Raising a lower bound with T1 and T2 operators, a few at a time: one N=N bond of cis-difluorodiazene with its F1–N2–N3–F4 dihedral at 45°

cis-difluorodiazene (F₂N₂, SMILES F/N=N\F, with its heavy atoms numbered from the left), turned about its N2–N3 bond so that the dihedral F1–N2–N3–F4 is 45° (from 0°). Bond lengths in Å: N2–N3 1.16. We keep 4 electrons in 4 atom-centred combinations of RHF/cc-pVDZ orbitals, and freeze the other 28. They are 1 = sp(N2→N3), 2 = sp(N3→N2), 3 = p(N2), 4 = p(N3).

Let a_p and b_p remove an up and a down electron from orbital p, and E_pq = a_p†a_q + b_p†b_q. Then H = Σ h_pq E_pq + ½ Σ (pq|rs) (E_pq E_rs − δ_qr E_ps) is defined by these rounded integrals, with h_pq = h_qp and (pq|rs) = (qp|rs) = (rs|pq). Any others are set to zero. That can drop small repulsion integrals. With that and the rounding, this H is only a model of the active space. Energies are in millihartree.
h11 = −2654, h22 = −2654, h33 = −2219, h44 = −2219, h12 = −889, h13 = −29, h14 = −10, h23 = 10, h24 = 29, h34 = −213
(11|11) = 1009, (11|22) = 653, (11|33) = 754, (11|44) = 486, (22|22) = 1009, (22|33) = 486, (22|44) = 754, (33|33) = 746, (33|44) = 398, (44|44) = 746
(12|12) = 21, (13|13) = 92, (14|14) = 5, (23|23) = 5, (24|24) = 92, (34|34) = 7
(11|12) = 38, (11|14) = 6, (11|34) = 9, (22|12) = 38, (22|23) = −6, (22|34) = 9, (33|12) = 8, (33|13) = 8, (33|14) = 6, (33|23) = 3, (33|34) = −3, (44|12) = 8, (44|14) = −3, (44|23) = −6, (44|24) = −8, (44|34) = −3
(12|34) = 8, (13|14) = 11, (13|23) = 7, (13|24) = 27, (14|23) = 4, (14|24) = 7, (23|24) = 11

E₀ is the lowest energy of this finite-basis H for 4 electrons with total spin 0. ⟨H⟩ is linear in the moments γ_pq = ⟨E_pq⟩ and Γ(pq|rs) = ⟨E_pq E_rs⟩ − δ_qr γ_ps, the spin-free one- and two-electron reduced density matrices (RDMs). As H is real, we can take the state to be real, with γ_pq = γ_qp and Γ(pq|rs) = Γ(rs|pq) = Γ(qp|sr). Minimizing ⟨H⟩ over all values of the moments that meet a chosen set of necessary conditions is a semidefinite program, and gives a lower bound (the variational 2-RDM method, or bootstrap).

Our operators are the excitations E_pq, the triplet excitations M_pq = √6 b_p†a_q, the singlet pairs S_pq = b_q a_p + b_p a_q, the triplet pairs T_pq = √6 a_q a_p, the hole pairs S† and T†, and c_p = √2 a_p and c†. The square roots only clear fractions. Averaging a state over all directions of its spin leaves γ and Γ unchanged, so we always do so, for trial states too. Then γ and Γ determine the averages of our operators' products, through ⟨a_p†a_q⟩ = γ_pq/2, ⟨a_p†b_r†b_s a_q⟩ = [2Γ(pq|rs) + Γ(ps|rq)]/6 and ⟨a_p†a_r†a_s a_q⟩ = [Γ(pq|rs) − Γ(ps|rq)]/6, and the same with a and b exchanged.

The N-representability conditions that we impose are:
- Sum rules, two for the number of electrons and one for the total spin: Σ γ_pp = 4, Σ_r Γ(pq|rr) = 3γ_pq and Σ_r Γ(pr|rq) = 0.
- The square O†O has ⟨O†O⟩ ≥ 0 for every real combination O of the operators in a chosen basis, so that their moment matrix ⟨A†B⟩ is positive semidefinite. It has a block for each type of operator, and the constant 1 counts as type E. Complete blocks give the P (S, T), Q (S†, T†) and G (E, M) conditions.

For a cubic operator O, the three-body terms cancel in the anticommutator {O†, O} = O†O + OO†, which we take as its square. So ⟨{O†, O}⟩ ≥ 0 is one more condition on the same moments (Erdahl). Cubic operators in the basis get blocks of their own, with entries ⟨{A†, B}⟩. The blocks Ec and Ma hold the products E_pq c_r (spin 1/2) and M_pq a_r (spin 3/2), and if complete they give the T2 condition. Sc and Ta hold S_pq c_r (spin 1/2) and T_pq a_r (spin 3/2), and give T1. Not all are independent, as S_pq c_r + S_qr c_p + S_rp c_q = 0. As in the T2′ condition, block Ec can also take linear operators L′ and L″, through ⟨(O + L′)†(O + L′) + (O + L″)(O + L″)†⟩ ≥ 0. We still write this as ⟨{O†, O}⟩, counting L′ and L″ among O's terms and marking them, as in c1′ and c1″.

This H is small enough to diagonalize, so we do that first. To make a trial state, we take the main kets of the exact lowest state, and optimize and round their amplitudes. This trial state, which we don't normalize, gives an upper bound. In its kets, pq creates the singlet pair a_p†b_q† + a_q†b_p†, and pp creates a_p†b_p†.
ψ = 500|12 34⟩ + 435|11 34⟩ + 435|22 34⟩ + 366|11 44⟩ + 366|22 33⟩ + 332|12 33⟩ + 332|12 44⟩ + 245|11 33⟩ + 245|22 44⟩ + 33|13 24⟩ − 24|11 22⟩ − 22|11 24⟩ + 22|13 22⟩ − 21|11 23⟩ + 21|14 22⟩ + 18|13 44⟩ − 18|24 33⟩ − 17|14 33⟩ + 17|23 44⟩ − 14|33 44⟩
Its energy is U ≈ −8096.977, and its correlation energy, counted from the determinant of its most occupied natural orbitals, is 61. The orbitals hold 1.00, 1.00, 1.00 and 1.00 electrons. By the gap we mean U minus the lower bound, and by a gain or loss a rise or fall of the lower bound. We also use E₀ to judge our progress and decide when to stop.

We start with every linear and quadratic operator in the basis. The bound is then −8098.186.

At each step we look for single operators or small groups that would rule out the current minimizer, and shortlist them, mainly by cheap estimates that use ψ. We try each candidate by solving again, and keep the one that raises the bound most per operator. Those that we show or work through are picked afterwards: the winner, and a sample that favours large gains and violations. Choices are made before rounding, and ties or very near ties are broken arbitrarily. Gains, losses and computed bounds follow from the rounded gaps, so a very small gain or loss shows as zero. Moments, matrix entries, weights and other diagnostics are each rounded from unrounded values, so they can disagree in the last digits, or show as zero when small. Numbers are computed in floating point unless they are called proved. Proved bounds are rounded outwards, and the windows between them come from the printed numbers, as do percentages. By the minimizer we mean the optimal moments, taken near their analytic centre if they aren't unique.

The dual solution is a certificate: it writes ⟨H⟩ as the bound plus nonnegative terms, such as weighted squares. A term's slack is its value in ψ, so the slacks add up to the gap and show where the bound, or ψ, falls short. In a tight certificate, an operator's square can therefore have a large weight only if the operator nearly annihilates ψ. A certificate's split into squares isn't unique, so squares that we quote in different places can come from different splits. If a square averages to −v at the minimizer, forcing it up to zero should raise the bound by about kv²/2, where k is its stiffness. A new operator often gains more than that, since it allows other squares too. One extra solve gives the stiffness of every square: 1/k = gᵀ(∇²Φ)⁻¹g, where g is the gradient of that average with respect to the independent moments, and Φ = −μ Σ log det is the interior-point solver's barrier, summed over the blocks and scalar inequalities, at the central path's point with μ = gap/200.

Step 1. The gap is 1.209. We try 22 candidates, and show 10.
Slack in each block or other part of the certificate, leaving out any that rounds to zero: E 1.01, M 0.04, S 0.02, S† 0.02, T 0.06, T† 0.06.
(a) The minimizer has Γ(44|44) = 0.322 (0.329 in ψ). For A = S44c1 and B = S34c2,
⟨{A†, A}⟩ = 8 − 4γ11 − 8γ44 + 4Γ(11|44) + 4Γ(44|44) = 1.5188
⟨{A†, B}⟩ = 2Γ(12|43) = 2.0280, ⟨{B†, B}⟩ = 4 − 2γ22 − 2γ33 − 2γ44 + Γ(22|33) + Γ(22|44) + 2Γ(33|44) + 2Γ(34|43) = 2.7012
So O = A − 0.75B has ⟨{O†, O}⟩ = −0.0038, against 0.0016 in ψ.
Adding S34c2 and S44c1 would give the enlarged matrix the lowest eigenvalue −0.0024, whose eigenvector's square has stiffness 13000, which suggests a gain of 0.037. They gain 0.164, though neither helps alone.
(b) The minimizer has Γ(33|44) = 0.678 (0.672 in ψ) and Γ(34|43) = 0.673 (0.666 in ψ; coefficient 7 in ⟨H⟩, counting every term with this moment). For A = M31a4 and B = M32a3,
⟨{A†, A}⟩ = 3γ33 − 2Γ(11|33) + Γ(11|44) − Γ(13|31) − Γ(14|41) − 2Γ(33|44) − Γ(34|43) = 1.1391
⟨{A†, B}⟩ = Γ(12|43) − Γ(13|42) = 1.4914, ⟨{B†, B}⟩ = 3γ33 − Γ(22|33) − 2Γ(23|32) − 3Γ(33|33) = 1.9465
So O = A − 0.77B has ⟨{O†, O}⟩ = −0.0036, against 0.00034 in ψ.
Adding M31a4 and M32a3 would give eigenvalue −0.0023 and stiffness 29000, so we expect 0.077. They gain 0.082, though neither helps alone.
(c) The minimizer has Γ(33|44) = 0.678 (0.672 in ψ) and Γ(34|43) = 0.673 (0.666 in ψ; coefficient 7 in ⟨H⟩). For A = M42a3, B = M41a4 and C = M31a2,
⟨{A†, A}⟩ = 3γ44 + Γ(22|33) − 2Γ(22|44) − Γ(23|32) − Γ(24|42) − 2Γ(33|44) − Γ(34|43) = 1.1391
⟨{A†, B}⟩ = Γ(12|43) − Γ(13|42) = 1.4914, ⟨{B†, B}⟩ = 3γ44 − Γ(11|44) − 2Γ(14|41) − 3Γ(44|44) = 1.946
⟨{A†, C}⟩ = 3Γ(13|43) = 0.0595, ⟨{B†, C}⟩ = −Γ(23|44) − 2Γ(24|43) = 0.0812, ⟨{C†, C}⟩ = 3γ33 + Γ(11|22) − 2Γ(11|33) − Γ(12|21) − Γ(13|31) − 2Γ(22|33) − Γ(23|32) = 0.003
So O = A − 0.8B + 0.7C has ⟨{O†, O}⟩ = −0.0079, against 0.0012 in ψ.
Adding M31a2, M41a4 and M42a3 would give eigenvalue −0.0035 and stiffness 9200, so we expect 0.056. They gain 0.088, though none of them helps alone.
Gains from other candidates: M11a2 and M13a4 → 0.024; M31a2 and M33a4 → 0.022; M41a2 and M43a4 → 0.022; M41a4 and M42a3 → 0.082; S13c2, S34c2 and S44c1 → 0.276; S33c2 and S34c1 → 0.164; S33c4, S34c2 and S44c1 → 0.178.
We keep S13c2, S34c2 and S44c1. To see why S44c1 and S34c2 go together, note that (S44c1)†|22 33⟩ = (S34c2)†|12 34⟩. These kets have amplitudes 366 and 500 in ψ, so they cancel in the adjoint of S44c1 − 0.73 S34c2. Its square averages to 0.004 in ψ, against 1.5 for S44c1 alone. The new certificate has S34c2 in the square of S44c1 − 0.76 S34c2 + 0.05 S13c2, with weight 80.

Step 2. The gap is 0.933. We try 23 candidates, and show 8.
The minimizer has Γ(44|44) = 0.3253 (0.3286 in ψ). For A = S44c1, B = S34c2 and C = S22c4,
⟨{A†, A}⟩ = 8 − 4γ11 − 8γ44 + 4Γ(11|44) + 4Γ(44|44) = 1.53180
⟨{A†, B}⟩ = 2Γ(12|43) = 2.02906, ⟨{B†, B}⟩ = 4 − 2γ22 − 2γ33 − 2γ44 + Γ(22|33) + Γ(22|44) + 2Γ(33|44) + 2Γ(34|43) = 2.68992
⟨{A†, C}⟩ = −4Γ(12|42) = 0.1023, ⟨{B†, C}⟩ = 2γ23 − 2Γ(22|23) − 2Γ(23|44) − 2Γ(24|43) = 0.0689, ⟨{C†, C}⟩ = 8 − 8γ22 − 4γ44 + 4Γ(22|22) + 4Γ(22|44) = 1.56
So O = A − 0.75B − 0.03C has ⟨{O†, O}⟩ = −0.00034, against 0.00027 in ψ.
Adding S22c4 would give eigenvalue −0.00025 and stiffness 650000, so we expect 0.020. It gains 0.023.
Other candidates:
add | lowest eigenvector of the enlarged matrix | eigenvalue −v | eigenvector's square in ψ | k | kv²/2 | gain
M22a3, M41a2, M43a4 | 0.7 M41a2 + 0.7 M43a4 + 0.024 M22a3 | −0.00084 | 0.00046 | 510000 | 0.18 | 0.099
S11c4 | 0.8 S44c1 − 0.6 S34c2 − 0.07 S13c2 − 0.06 S11c4 | −0.00029 | 0.00013 | 280000 | 0.012 | 0.022
S22c1, S23c4, S33c1 | 0.7 S44c1 + 0.4 S22c1 + 0.4 S23c4 − 0.3 S33c1 + … | −0.0036 | 0.00079 | 910 | 0.006 | 0.242
S22c1, S33c1 | 0.6 S44c1 + 0.6 S22c1 − 0.3 S34c2 − 0.2 S33c1 + … | −0.0029 | 0.00066 | 2100 | 0.009 | 0.066
S23c4, S33c1 | 0.7 S44c1 + 0.6 S23c4 − 0.3 S33c1 + 0.1 S13c2 + … | −0.0030 | 0.0011 | 860 | 0.004 | 0.142
S24c3 | 0.8 S44c1 − 0.5 S34c2 + 0.3 S24c3 + … | −0.00017 | 0.00020 | 41000 | 0.001 | 0.000
S33c1 | 0.8 S44c1 − 0.5 S34c2 − 0.2 S33c1 + 0.05 S13c2 | −0.0014 | 0.0013 | 2300 | 0.002 | 0.029
We keep S22c1, S23c4 and S33c1.

Step 3. The gap is 0.691. We try 24 candidates, and show 6.
Terms with most slack, taking at most one from each block: the square of E22 + 0.64 E44 + 0.62 E12 − 1.21 + … with weight 413 has 0.24.
The off-diagonal moments that lower the minimizer's energy most, relative to ψ, are γ14 = 0.014 (0.005 in ψ; coefficient −20 in ⟨H⟩), γ23 = −0.014 (−0.005 in ψ; coefficient 20 in ⟨H⟩) and Γ(13|24) = 0.0088 (0.0112 in ψ; coefficient 54 in ⟨H⟩).
The minimizer has Γ(34|43) = 0.6692 (0.6661 in ψ; coefficient 7 in ⟨H⟩). For A = M31a4 and B = M32a3,
⟨{A†, A}⟩ = 3γ33 − 2Γ(11|33) + Γ(11|44) − Γ(13|31) − Γ(14|41) − 2Γ(33|44) − Γ(34|43) = 1.15590
⟨{A†, B}⟩ = Γ(12|43) − Γ(13|42) = 1.49748, ⟨{B†, B}⟩ = 3γ33 − Γ(22|33) − 2Γ(23|32) − 3Γ(33|33) = 1.93946
So O = A − 0.77B has ⟨{O†, O}⟩ = −0.00031, against 0.00034 in ψ.
Adding M31a4 and M32a3 would give eigenvalue −0.00020 and stiffness 410000, so we expect 0.008. They gain 0.008, though neither helps alone.
Other candidates:
add | eigenvector | −v | in ψ | k | kv²/2 | gain
S11c4 | 0.6 S22c1 + 0.6 S44c1 + 0.4 S23c4 − 0.1 S11c4 + … | −0.0012 | 0.00034 | 49000 | 0.035 | 0.087
S12c3 | 0.9 S22c1 + 0.3 S13c2 − 0.2 S23c4 + 0.1 S12c3 + … | −0.00014 | 0.00035 | 210000 | 0.002 | 0.008
S12c4 | 0.7 S22c1 − 0.6 S23c4 − 0.4 S44c1 − 0.02 S12c4 + … | −0.00089 | 0.00066 | 120000 | 0.048 | 0.099
S14c2 | 0.7 S22c1 − 0.6 S23c4 − 0.4 S44c1 + 0.04 S14c2 + … | −0.00090 | 0.00066 | 110000 | 0.045 | 0.102
S44c2 | S22c1 − 0.1 S33c1 + 0.1 S44c1 + 0.017 S44c2 + … | −0.00031 | 0.00042 | 200000 | 0.010 | 0.022
We keep S14c2, which takes three electrons from sp(N2→N3), sp(N3→N2) and p(N3).

Step 4. The gap is 0.589. We try 24 candidates.
Slack by part: E 0.37, M 0.05, S 0.05, S† 0.05, Sc 0.07.
As a check, we then solve for each operator not yet in block Sc, with these gains: S11c2 → 0.001; S11c3 → 0.001; S11c4 → 0.102; S12c3 → 0.003; S12c4 → 0.010; S13c4 → 0.034; S14c3 → 0.028; S22c3 → 0.002; S22c4 → 0.099; S23c1 → 0.003; S24c1 → 0.010; S24c3 → 0.000; S33c2 → 0.030; S33c4 → 0.017; S34c1 → 0.031; S44c2 → 0.038; S44c3 → 0.019.
The best of these is also the best of our candidates. We keep S11c4, which takes three electrons from sp(N2→N3) and p(N3). The new certificate has S11c4 in the square of S23c4 + 0.64 S22c1 + 0.56 S44c1 − 0.07 S11c4 + …, with weight 94.

Step 5. The gap is 0.487. We try 22 candidates, and show 10.
Terms with most slack: the square of E22 − 0.59 E21 + 0.59 E12 − 1.21 + … with weight 467 has 0.21; the square of M14 + 0.98 M41 + 0.94 M24 − 0.93 M23 + … with weight 7.8 has 0.06.
Off the diagonal, the energy is lowered most by Γ(23|24) = −0.008 (−0.003 in ψ; coefficient 22 in ⟨H⟩), Γ(13|14) = −0.008 (−0.003 in ψ; coefficient 22 in ⟨H⟩) and Γ(11|12) = 0.4921 (0.4934 in ψ; coefficient 76 in ⟨H⟩).
The minimizer has Γ(11|44) = 1.051 (1.058 in ψ) and Γ(11|11) = 0.4510 (0.4542 in ψ). For A = S11c4, B = S13c2 and C = S22c4,
⟨{A†, A}⟩ = 8 − 8γ11 − 4γ44 + 4Γ(11|11) + 4Γ(11|44) = 2.0447
⟨{A†, B}⟩ = 2Γ(13|42) = −0.96478, ⟨{B†, B}⟩ = 4 − 2γ11 − 2γ22 − 2γ33 + Γ(11|22) + 2Γ(11|33) + 2Γ(13|31) + Γ(22|33) = 0.4793
⟨{A†, C}⟩ = 4Γ(12|12) = 1.7563, ⟨{B†, C}⟩ = −2Γ(12|34) − 2Γ(14|32) = −0.7901, ⟨{C†, C}⟩ = 8 − 8γ22 − 4γ44 + 4Γ(22|22) + 4Γ(22|44) = 1.5674
So O = A + 0.98B − 0.63C has ⟨{O†, O}⟩ = −0.0012, against 0.00007 in ψ.
Adding S22c4 would give eigenvalue −0.0010 and stiffness 39000, so we expect 0.020. It gains 0.034.
Other candidates:
add | eigenvector | −v | in ψ | k | kv²/2 | gain
S11c2, S33c2, S44c2 | 0.9 S11c2 − 0.3 S44c2 + 0.2 S33c2 − 0.1 S22c1 + … | −0.0030 | 0.00094 | 11000 | 0.050 | 0.121
S12c3 | 0.6 S44c1 − 0.6 S13c2 + 0.3 S23c4 − 0.2 S12c3 + … | −0.00045 | 0.000069 | 23000 | 0.002 | 0.003
S12c4 | 0.6 S44c1 + 0.5 S22c1 + 0.4 S14c2 + 0.2 S12c4 + … | −0.00071 | 0.00041 | 28000 | 0.007 | 0.015
S13c4 | 0.9 S22c1 + 0.4 S44c1 − 0.2 S33c1 − 0.03 S13c4 + … | −0.00062 | 0.00040 | 47000 | 0.009 | 0.044
S23c1 | 0.6 S44c1 − 0.5 S13c2 + 0.3 S23c1 + 0.3 S23c4 + … | −0.00063 | 0.00011 | 9900 | 0.002 | 0.003
S33c2 | 0.9 S22c1 + 0.4 S44c1 − 0.2 S33c1 + 0.019 S33c2 + … | −0.00057 | 0.00038 | 52000 | 0.008 | 0.041
S33c4 | 0.8 S33c4 − 0.5 S44c1 + 0.3 S34c2 − 0.2 S13c2 + … | −0.0016 | 0.00022 | 8100 | 0.010 | 0.017
S44c2 | 0.9 S22c1 + 0.4 S44c1 − 0.2 S33c1 + 0.03 S44c2 + … | −0.00075 | 0.00043 | 44000 | 0.012 | 0.050
S44c3 | 0.9 S22c1 + 0.3 S44c3 + 0.3 S44c1 − 0.2 S33c1 + … | −0.00054 | 0.00041 | 60000 | 0.009 | 0.038
We keep S44c2, which takes three electrons from sp(N3→N2) and p(N3). The new certificate has S44c2 in the square of S22c1 − 0.31 S23c4 − 0.15 S34c2 + 0.012 S44c2 + …, with weight 159.

Step 6. The gap is 0.437. We try 22 candidates, and show 7.
Slack by part: E 0.258, M 0.017, S 0.077, S† 0.053, Sc 0.032.
(a) The minimizer has Γ(13|42) = −0.4825 (−0.4805 in ψ; coefficient 54 in ⟨H⟩). For A = S11c4, B = S13c2 and C = S22c4,
⟨{A†, A}⟩ = 8 − 8γ11 − 4γ44 + 4Γ(11|11) + 4Γ(11|44) = 2.0482
⟨{A†, B}⟩ = 2Γ(13|42) = −0.96500, ⟨{B†, B}⟩ = 4 − 2γ11 − 2γ22 − 2γ33 + Γ(11|22) + 2Γ(11|33) + 2Γ(13|31) + Γ(22|33) = 0.4784
⟨{A†, C}⟩ = 4Γ(12|12) = 1.7577, ⟨{B†, C}⟩ = −2Γ(12|34) − 2Γ(14|32) = −0.7896, ⟨{C†, C}⟩ = 8 − 8γ22 − 4γ44 + 4Γ(22|22) + 4Γ(22|44) = 1.5680
So O = A + B − 0.62C has ⟨{O†, O}⟩ = −0.0011, against 0.00009 in ψ.
Adding S22c4 would give eigenvalue −0.0010 and stiffness 32000, so we expect 0.016. It gains 0.025.
(b) The minimizer has Γ(14|14) = −0.0069 (−0.0079 in ψ; coefficient 5 in ⟨H⟩). For A = S11c2, B = S13c4, C = S44c2 and D = S14c2,
⟨{A†, A}⟩ = 8 − 8γ11 − 4γ22 + 4Γ(11|11) + 4Γ(11|22) = 0.0065
⟨{A†, B}⟩ = 2Γ(13|24) = 0.0237, ⟨{B†, B}⟩ = 4 − 2γ11 − 2γ33 − 2γ44 + 2Γ(11|33) + Γ(11|44) + 2Γ(13|31) + Γ(33|44) = 0.6027
⟨{A†, C}⟩ = 4Γ(14|14) = −0.0276, ⟨{B†, C}⟩ = −2Γ(12|34) − 2Γ(14|32) = −0.7896, ⟨{C†, C}⟩ = 8 − 4γ22 − 8γ44 + 4Γ(22|44) + 4Γ(44|44) = 1.071
⟨{A†, D}⟩ = −4γ14 + 4Γ(11|14) + 2Γ(14|22) = 0.0503, ⟨{B†, D}⟩ = γ23 − Γ(11|23) − Γ(12|31) + Γ(24|43) = −0.077, ⟨{C†, D}⟩ = −4γ14 + 2Γ(14|22) + 4Γ(14|44) = 0.021, ⟨{D†, D}⟩ = 4 − 2γ11 − 2γ22 − 2γ44 + Γ(11|22) + 2Γ(11|44) + 2Γ(14|41) + Γ(22|44) = 0.62
So O = A − 0.5B − 0.32C − 0.13D has ⟨{O†, O}⟩ = −0.0027, against 0.0013 in ψ.
Adding S11c2 and S13c4 would give eigenvalue −0.0027 and stiffness 18000, so we expect 0.066. They gain 0.091, and separately they gain 0.010 and 0.002.
Gains from other candidates: S11c2 and S33c2 → 0.071; S11c2 and S34c1 → 0.071; S12c4 → 0.004; S24c1 → 0.004; S33c4 → 0.013.
We keep S11c2 and S13c4. Note that S13c4|11 34⟩ = −0.5 S44c2|12 44⟩. These kets have amplitudes 435 and 332 in ψ, so they cancel in S13c4 + 0.66 S44c2. Its square averages to 0.025 in ψ, against 0.60 for S13c4 alone. The new certificate has S13c4 in the square of S11c2 − 0.86 S22c1 − 0.65 S23c4 − 0.48 S13c4 − 0.33 S44c2 − 0.13 S14c2 + …, with weight 39, and its cross terms with S13c4 supply 4.9 of the coefficient 20 of γ23 in ⟨H⟩.

Step 7. The gap is 0.346. We try 18 candidates, and show 8.
Terms with most slack: the square of E22 − 0.58 E21 + 0.58 E12 − 1.16 + … with weight 494 has 0.19; the square of S24† + 0.97 S13† + 0.87 S14† + 0.83 S23† + … with weight 85 has 0.044.
add | eigenvector | −v | in ψ | k | kv²/2 | gain
S11c3 | 0.9 S11c2 − 0.4 S13c4 − 0.3 S44c2 + 0.04 S11c3 + … | −0.00058 | 0.000079 | 320000 | 0.054 | 0.033
S12c3 | 0.7 S13c2 − 0.5 S44c1 − 0.4 S11c2 + 0.2 S12c3 + … | −0.00068 | 0.00011 | 27000 | 0.006 | 0.009
S12c4 | 0.6 S11c2 + 0.5 S14c2 − 0.3 S22c1 + 0.3 S12c4 + … | −0.00087 | 0.000091 | 25000 | 0.009 | 0.015
S22c3 | 0.9 S11c2 − 0.4 S13c4 − 0.3 S44c2 + 0.06 S22c3 + … | −0.00060 | 0.000095 | 200000 | 0.036 | 0.030
S22c4, S23c1, S24c1 | 0.5 S11c2 + 0.4 S44c1 + 0.3 S23c1 − 0.3 S13c2 + … | −0.0017 | 0.00014 | 6200 | 0.009 | 0.040
S23c1 | 0.6 S13c2 − 0.5 S44c1 − 0.4 S11c2 − 0.4 S23c1 + … | −0.0010 | 0.00013 | 11000 | 0.006 | 0.009
S23c1, S24c1, S33c4 | 0.4 S11c2 + 0.4 S44c1 − 0.3 S33c4 − 0.3 S24c1 + … | −0.0017 | 0.00014 | 7800 | 0.011 | 0.048
S24c1 | 0.6 S11c2 − 0.4 S24c1 − 0.4 S22c1 + 0.4 S44c1 + … | −0.0011 | 0.00023 | 12000 | 0.007 | 0.015
We keep S11c3, which takes three electrons from sp(N2→N3) and p(N2).

Step 8. The gap is 0.313. We try 16 candidates, and show 6.
Slack by part: E 0.198, M 0.027, S 0.026, S† 0.050, Sc 0.012.
Gains from some candidates: S12c4 → 0.008; S14c3 → 0.012; S23c1 → 0.007; S24c1 → 0.008; S33c4 → 0.010; S34c1 → 0.012.
A larger group can help where its members can't. So when progress is slow, we may also add many of a block's operators at once, and repeatedly drop those that the certificate needs least. Of the groups along the way that are small enough for one step (never over 14) and keep over 15% of the gain that the pruning starts with, we take the one that gains most per operator. Blocks that are hardly violated or lack fewer than four operators are left out. A dash means that the operators added gain too little to be worth pruning, or that pruning left no such group. In block Ec the pruning starts from only 64 of the missing operators.
block | lowest eigenvalue if complete | missing operators | gain from all | group left by pruning | its gain | per operator
Ec | −0.0026 | 72 | 0.311 | – | – | –
Ma | −0.0019 | 24 | 0.057 | M11a4, M12a3, M12a4, M21a2, M21a3, M21a4, M22a3, M23a4, M31a4, M32a4, M33a4, M41a3, M42a3, M43a4 | 0.029 | 0.0021
Sc | −0.0022 | 12 | 0.057 | S14c3, S22c3, S24c1 | 0.041 | 0.014
We keep S14c3, S22c3 and S24c1.

Step 9. The gap is 0.272. We try 7 candidates, and show 6.
Gains from some candidates: S12c3 → 0.001; S22c4 → 0.000; S23c1 → 0.001; S33c2 → 0.004; S33c4 → 0.001; S44c3 → 0.001.
We again add many operators at once and prune them. In block Ec the pruning starts from only 64 of the missing operators.
block | lowest eigenvalue if complete | missing operators | gain from all | group left by pruning | its gain | per operator
Ec | −0.0017 | 72 | 0.270 | E13c4, E14c2, E21c4, E24c1, E32c2, E33c2, E43c4, E44c2, E44c3, c3′, c4′, c2″, c3″, c4″ | 0.082 | 0.0059
Ma | −0.00023 | 24 | 0.016 | M11a4, M12a3, M13a4, M21a2, M21a3, M21a4, M23a4, M31a2, M31a3, M31a4, M32a4, M33a4, M41a3, M42a3 | 0.004 | 0.0003
Sc | −0.00028 | 9 | 0.016 | S22c4, S23c1, S33c2 | 0.015 | 0.0050
We keep E13c4, E14c2, E21c4, E24c1, E32c2, E33c2, E43c4, E44c2, E44c3, c3′, c4′, c2″, c3″ and c4″.

With 29 operators added, the bound is −8097.167 and the gap is 0.190. We stop here to keep the program small.

To judge what completing one block would gain, we can add up kv²/2 over the negative eigenvectors that it would have at the last minimizer:
block | lowest eigenvalue | Σ kv²/2 | gain
Ec | −0.00079 | 0.055 | 0.188
Ma | −0.00040 | 0.009 | 0.013
Sc | −0.00050 | 0.009 | 0.013
Ta | 0 | 0 | 0.000
Completing every cubic block would leave a gap of 0.002.

To see which of the first 8 choices still matter, we take each out of the final basis in turn:
operators | gain when added | loss if removed now
S13c2, S34c2, S44c1 | 0.276 | 0.131
S22c1, S23c4, S33c1 | 0.242 | 0.206
S14c2 | 0.102 | 0.015
S11c4 | 0.102 | 0.027
S44c2 | 0.050 | 0.133
S11c2, S13c4 | 0.091 | 0.145
S11c3 | 0.033 | 0.035
S14c3, S22c3, S24c1 | 0.041 | 0.076

The sum-of-squares certificate for the conditions that we chose, rounded to rational numbers and verified in exact arithmetic, proves E₀ ≥ −8097.168. These are some of its main squares:
weight | operator | slack
328 | E22 + 0.71 E12 − 0.71 E21 − 0.84 + … | 0.127
97 | M22 + 0.6 M44 + 0.56 M12 − 0.56 M21 + … | 0.006
136 | c3′ − 0.63 c4′ − 0.63 c4″ − 0.39 E44c3 + … | 0.011
121 | S23c4 + 0.53 S34c2 − 0.23 S33c1 + 0.19 S44c1 + … | 0.0003
77 | S13c4 − 0.52 S14c3 + 0.32 S44c2 + 0.17 S22c1 + … | 0.0004
57 | S24c1 + 0.71 S22c3 − 0.41 S11c3 − 0.21 S14c2 + … | 0.0002
Note that (S23c4)†|12 34⟩ = −0.5 (S34c2)†|12 34⟩ and (S23c4)†|13 24⟩ = −0.5 (S34c2)†|12 34⟩. In ψ, |12 34⟩ and |13 24⟩ have amplitudes 500 and 33, so they cancel in the adjoint of S23c4 + 0.53 S34c2. Its square averages to 0.0045 in ψ, against 0.75 for S23c4 alone.
Note that S13c4|12 34⟩ = S14c3|12 34⟩ and S13c4|13 24⟩ = −2 S14c3|12 34⟩. In ψ, |12 34⟩ and |13 24⟩ have amplitudes 500 and 33, so they cancel in S13c4 − 0.87 S14c3. Its square averages to 0.016 in ψ, against 0.60 for S13c4 alone.
Note that S24c1|12 34⟩ = −0.5 S22c3|22 33⟩ and S24c1|13 24⟩ = S22c3|22 33⟩. In ψ, |12 34⟩, |13 24⟩ and |22 33⟩ have amplitudes 500, 33 and 366, so they cancel in S24c1 + 0.59 S22c3. Its square averages to 0.053 in ψ, against 0.48 for S24c1 alone.

With the trial state, we have proved −8097.168 ≤ E₀ ≤ −8096.976, a window of 0.192, or 0.31% of ψ's correlation energy. Our earlier diagonalization gave E₀ ≈ −8096.979, so the lower bound is off by 0.189 and the upper by 0.003.